Charge transfer with three strictly correlated electrons on 8 sites of a triangular lattice

A finite lattice model has three electrons, at most one per site. Along two unit vectors at 60°, the sites are A (1,0), B (0,1), C (1,1), D (6,0), E (6,1), F (7,1), G (5,2), H (6,2):

   A         D
  B C         E F
             G H

The Coulomb pair energy 60/r is rounded to w = 60, 35, 30, 13, 12, 11, 11, 10, 10, 9, 9 at squared distances r² = 1, 3, 4, 21, 25, 28, 31, 36, 39, 43, 49. For 0 ≤ x ≤ 1 the mean occupations are ρ = A 0.7, B 1 − x, C 0.65, D 0.15, E 0.15, F x, G 0.2, H 0.15. A plan is a mixture of configurations (lists of occupied sites) with these means, and V(x) is the least mean repulsion of any plan.

The pair energies are
   B  C  D  E  F  G  H
A 60 60 12 11  9 11 10
B    60 11 10  9 11  9
C       13 12 10 13 11
D          60 35 35 30
E             60 60 60
F                35 60
G                   60

Lower bounds. For a potential u on the sites, let c be the least of repulsion minus summed u over the 56 configurations. Averaging over a plan gives V(x) ≥ c + Σ u_i ρ_i(x), a line of slope u_F − u_B. Each u below is optimal at the stated x, and a configuration that attains c is in brackets.
1. At x = 0, u = (102, 101, 103, 6, 4, 0, 5, 2) has c = 180 − 306 = −126 (ABC) and Σuρ = 242.15 − 101x, so V ≥ 116.15 − 101x.
2. At x = 1, u = (22, 21, 24, 1, 25, 29, 0, 24) has c = 79 − 75 = 4 (ACF) and Σuρ = 59.5 + 8x, so V ≥ 63.5 + 8x.
3. Lines 1 and 2 cross at x ≈ 0.48, where u = (35, 34, 36, 6, 4, 0, 5, 2) has c = 83 − 75 = 8 (ABD) and Σuρ = 84.7 − 34x, so V ≥ 92.7 − 34x.
4. Lines 2 and 3 cross at x ≈ 0.70, where u = (29, 28, 30, 0, 5, 1, 6, 3) has c = 81 − 62 = 19 (ABE) and Σuρ = 70.2 − 27x, so V ≥ 89.2 − 27x.
5. Lines 2 and 4 cross at x ≈ 0.73, where u = (22, 21, 24, 1, 25, 21, 0, 16) has c = 83 − 71 = 12 (ACE) and Σuρ = 58.3, so V ≥ 70.3.

Upper bounds. At both ends, and wherever the highest line changes, a plan attains it:
x = 0: 0.35 ABC + 0.2 ABG + 0.15 ABH + 0.15 BCD + 0.15 BCE costs 0.35·180 + 0.2·82 + 0.15·79 + 0.15·84 + 0.15·82 = 116.15.
Lines 1 and 3, x = 23.45/67 = 0.35: 0.35 ACF + 0.2 ABG + 0.15 ABH + 0.15 BCD + 0.15 BCE costs 0.35·79 + 0.2·82 + 0.15·79 + 0.15·84 + 0.15·82 = 80.8.
Lines 3 and 4, x = 3.5/7 = 0.5: 0.5 ACF + 0.2 ABG + 0.15 BCE + 0.15 BDH costs 0.5·79 + 0.2·82 + 0.15·82 + 0.15·50 = 75.7.
Lines 4 and 5, x = 18.9/27 = 0.7: 0.5 ACF + 0.2 AFG + 0.15 BCE + 0.15 BDH costs 0.5·79 + 0.2·55 + 0.15·82 + 0.15·50 = 70.3.
Lines 5 and 2, x = 6.8/8 = 0.85: 0.5 ACF + 0.2 AFG + 0.15 BDH + 0.15 CEF costs 0.5·79 + 0.2·55 + 0.15·50 + 0.15·82 = 70.3.
x = 1: 0.35 ACF + 0.2 AFG + 0.15 ADF + 0.15 CEF + 0.15 CFH costs 0.35·79 + 0.2·55 + 0.15·56 + 0.15·82 + 0.15·81 = 71.5.
Mixing neighbouring plans attains it in between, so V is exact throughout. Its greatest sag below its end-to-end chord is 19.72, and relative to that the largest gap was 45% with 2 lines, 6.9% with 3 and 4.7% with 4.

At a kink two potentials are optimal, so their difference stops a combination of counts n from fluctuating:
x | slope | in every optimal plan
0.35 | −101 → −34 | n(ABC) = 2
0.5 | −34 → −27 | n(EFGH) = 1
0.7 | −27 → 0 | 27n(EF) + 20n(H) + 8n(D) + n(CG) = 28, and also n(AB) = 1
0.85 | 0 → 8 | n(FH) = 1
For any bias b between −101 and −34, V(x) − bx is least at x = 0.35.